Temple and Schur bounds for V₃Cr as a cubane

Sites 1, 2, 4 are V⁴⁺ (s = 1/2); site 3 is Cr³⁺ (s = 3/2). H = Σ J Sᵢ·Sⱼ over 6 bonds (model values, cm⁻¹):
J = 120 on 1–2
J = 50 on 1–4
J = 40 on 2–4
J = 30 on 1–3, 2–3, 3–4
Bound E(S), the lowest energy of total spin S, and find the ground state's spin.

Bounds are rounded outwards (lower ones down, upper ones up), and the terms of Schur's sum are rounded up. Errors and differences come from the printed numbers.

With S(…) summing spins, H is H₀ = 120 S₁·S₂ + 40 S(1,2)·S₄ + 30 S(1,2,4)·S₃ plus V = 10 S₁·S₄. If S(1,2) and S(1,2,4) have spins a and b, H₀ has Kambe's levels ε = 40 a(a+1) + 5 b(b+1) + 15 S(S+1) − 161.25. Also 10 S₁·S₄ ≥ −10×(1/2)×(1/2 + 1) = −7.5.

By Weyl, a sector's nth level is at least its nth ε − 7.5; ρ is this bound for n = 2. Its first Kambe state has ⟨H⟩ = η ≥ E, where each bond of V adds J × projection factors × the dot product of the groups it joins. V's squared elements w to other states follow from 6j symbols, and only nonzero ones are listed. Temple gives E ≥ η − Σw/(ρ − η) if η < ρ. The Schur complement gives E ≥ L if L < ρ and Σ w/(ε − 7.5 − L) ≤ η − L.

S = 1, 3 multiplets: (a, b) = (0, 1/2) at ε = −127.5, (1, 1/2) at −47.5, (1, 3/2) at −32.5.
  η = −127.5 + 0 = −127.5, and ρ = −55.
  To (1, 1/2) at −47.5: w = 10²×3/16 = 18.75
  Temple: E ≥ −127.5 − 18.75/72.5 ≥ −127.7587.
  Schur: L = −127.7578 works, as 18.75/72.7578 ≤ 0.2577044 ≤ 0.2578.

S = 2, 3 multiplets: (a, b) = (0, 1/2) at ε = −67.5, (1, 1/2) at 12.5, (1, 3/2) at 27.5.
  η = −67.5 + 0 = −67.5, and ρ = 5.
  To (1, 1/2) at 12.5: w = 10²×3/16 = 18.75
  Temple: E ≥ −67.5 − 18.75/72.5 ≥ −67.759.
  Schur: L = −67.758 works, as 18.75/72.758 ≤ 0.2578 ≤ 0.258.

S = 0, 1 multiplet: (a, b) = (1, 3/2) at ε = −62.5.
  η = −62.5 + 10×(1/2)×(1/2) = −60, which is E.

Diagonalization certifies −127.749173 ≤ E(1) ≤ −127.749172. Errors from that upper end, relative to η − E ≈ −127.5 + 127.749172 = 0.249172, with Schur and Ritz keeping the lowest Kambe states exactly:
  Weyl: ≥ −135 (2910%)
  Temple: ≥ −127.7587 (3.8%)
  1 state: ≥ −127.7578 (3.5%), ≤ −127.5 (100%)
  2 states: ≥ −127.749173 (<0.01%), ≤ −127.749172 (<0.01%)
With the true second level, about −52.25083, in place of ρ, Temple's formula would give −127.5 − 18.75/75.24917 ≈ −127.749172, an error of <0.01%.

For other spins Weyl gives E(3) ≥ 110 from (1, 3/2). So S = 1 is lowest, by between −67.758 + 127.749172 = 59.991172 and −67.5 + 127.749173 = 60.249173 cm⁻¹.